Weighted Anderson clusters for the spin-(1, 2, 1) Heisenberg trimerized chain with biquadratic exchange

Each cell n ∈ ℤ has spins aₙ, bₙ and cₙ of lengths 1, 2 and 1 (ħ = 1), and

H = Σₙ [aₙ·bₙ + bₙ·cₙ + 1.5 cₙ·aₙ₊₁ + 0.5 [(aₙ·bₙ)² + (bₙ·cₙ)²] + 0.75 (cₙ·aₙ₊₁)²].

Bound the ground-state energy per cell, e, by sharing each coupling among its copies in a finite cluster, equally and then optimally.

Gaps come from the printed, rounded bounds.

If the translates of K add up to H, then e is at least K's lowest level. All bounds are verified and rounded outwards. On the consecutive sites b₁, c₁, a₂, b₂ (written b₁…b₂), equal shares give

K = a₂·b₂ + b₁·c₁ + (3/2) c₁·a₂ + (1/2) [(a₂·b₂)² + (b₁·c₁)²] + (3/4) (c₁·a₂)².

The lowest sectors of K begin at −0.128 for total spin 0 (3 multiplets), −0.357 for 1 (7), −0.621 for 2 (9) and −0.748 for 3 (8). So e ≥ −0.748.

On a₁…b₂, equal shares give

K = (1/2) [a₁·b₁ + a₂·b₂ + (b₁·c₁)²] + b₁·c₁ + (3/2) c₁·a₂ + (1/4) [(a₁·b₁)² + (a₂·b₂)²] + (3/4) (c₁·a₂)².

The lowest sectors of K begin at −0.159 for total spin 0 (7 multiplets), −0.377 for 1 (19), −0.544 for 2 (24) and −0.692 for 3 (23). So e ≥ −0.692.

The lowest multiplet has ⟨a₁·b₁⟩ = −1.17 and ⟨a₂·b₂⟩ = −1.26; ⟨(a₁·b₁)²⟩ = 1.88 and ⟨(a₂·b₂)²⟩ = 2.57. To first order, moving part of a positive coupling to a copy with a higher mean raises the level, though the joint optimum need not follow this for every copy. Optimizing and rounding gives

K = 0.35 a₁·b₁ + 0.65 a₂·b₂ + b₁·c₁ + 1.5 c₁·a₂ + 0.15 (a₁·b₁)² + 0.35 (a₂·b₂)² + 0.5 (b₁·c₁)² + 0.75 (c₁·a₂)².

The lowest sectors of K begin at −0.181 for total spin 0, −0.415 for 1, −0.547 for 2 and −0.669 for 3. So e ≥ −0.669. This cluster's −0.668 in the table below uses the shares before rounding.

Matrix-product states of bond dimension χ give e ≤ −0.129 (χ = 2), −0.418 (χ = 4), −0.487 (χ = 8) and −0.491 (χ = 16 to 48). For 7 of the 12 clusters tried, picked by their results, the table has the lower bound with equal shares, that level's total spin, and the bound with optimized shares. A gap is the distance to −0.491 as a fraction of that bound's depth below the infinite-temperature energy of 5.

cluster | spins | states | equal shares | total spin | gap | optimized | gap | time
b₁…b₂ | 4 | 225 | −0.748 | 3 | 4.7% | −0.748 | 4.7% | 0.01 s
c₁…a₃ | 5 | 405 | −1.060 | 0 | 10% | −1.060 | 10% | 0.01 s
a₁…b₂ | 5 | 675 | −0.692 | 3 | 3.7% | −0.668 | 3.2% | 0.04 s
b₁…c₂ | 5 | 675 | −0.692 | 3 | 3.7% | −0.668 | 3.2% | 0.04 s
a₁…c₂ | 6 | 2025 | −0.819 | 3 | 6.0% | −0.632 | 2.6% | 0.09 s
b₁…b₃ | 7 | 10125 | −0.612 | 4 | 2.2% | −0.580 | 1.6% | 0.4 s
c₁…a₄ | 8 | 18225 | −0.806 | 1 | 5.7% | −0.621 | 2.4% | 2 s

So −0.580 ≤ e ≤ −0.491. The lower bound comes from the row b₁…b₃, whose shares are listed below. The cluster c₁…a₃, which cuts b₁·c₁, (b₁·c₁)² on the left and a₃·b₃, (a₃·b₃)² on the right, leaves an optimized gap of 0.569, which is 3.2 times the 0.177 of a₁…b₂, which cuts c₀·a₁, (c₀·a₁)² on the left and b₂·c₂, (b₂·c₂)² on the right. On a₁…c₂ optimizing gains 0.187. With the rest kept equal, reweighting aₙ·bₙ and bₙ·cₙ alone recovers 32% of the unrounded gain; (aₙ·bₙ)² and (bₙ·cₙ)² alone, 90% (separate gains need not add up).

On b₁…b₃, the rounded shares below, listed from left to right, prove e ≥ −0.580. At the optimum, some state of the lowest level gives all copies of a term one mean. The means are uncertified.

term | copies' means at equal shares | new shares | common mean at the optimum | trial state
aₙ·bₙ | −1.23, −1.15 | 0.61, 0.39 | −1.223 | −1.263
bₙ·cₙ | −1.15, −1.23 | 0.39, 0.61 | −1.223 | −1.263
cₙ·aₙ₊₁ | −0.74, −0.74 | 0.75, 0.75 | −0.787 | −0.829
(aₙ·bₙ)² | 2.34, 1.76 | 0.32, 0.18 | 2.200 | 2.399
(bₙ·cₙ)² | 1.76, 2.34 | 0.18, 0.32 | 2.200 | 2.399
(cₙ·aₙ₊₁)² | 1.10, 1.10 | 0.375, 0.375 | 1.127 | 1.171

With coupling J on (cₙ·aₙ₊₁)², the cluster a₁…b₂ has these rounded best shares. The upper bounds use χ ≤ 16.

J | equal-share bound | shares of aₙ·bₙ | (aₙ·bₙ)² | e ≥ | e ≤
0.375 | −1.143 | 0.45, 0.55 | 0.15, 0.35 | −1.100 | −0.956
1.125 | −0.284 | 0.3, 0.7 | 0.15, 0.35 | −0.264 | −0.067
1.5 | 0.109 | 0.28, 0.72 | 0.16, 0.34 | 0.130 | 0.340
2.25 | 0.879 | 0.3, 0.7 | 0.2, 0.3 | 0.899 | 1.127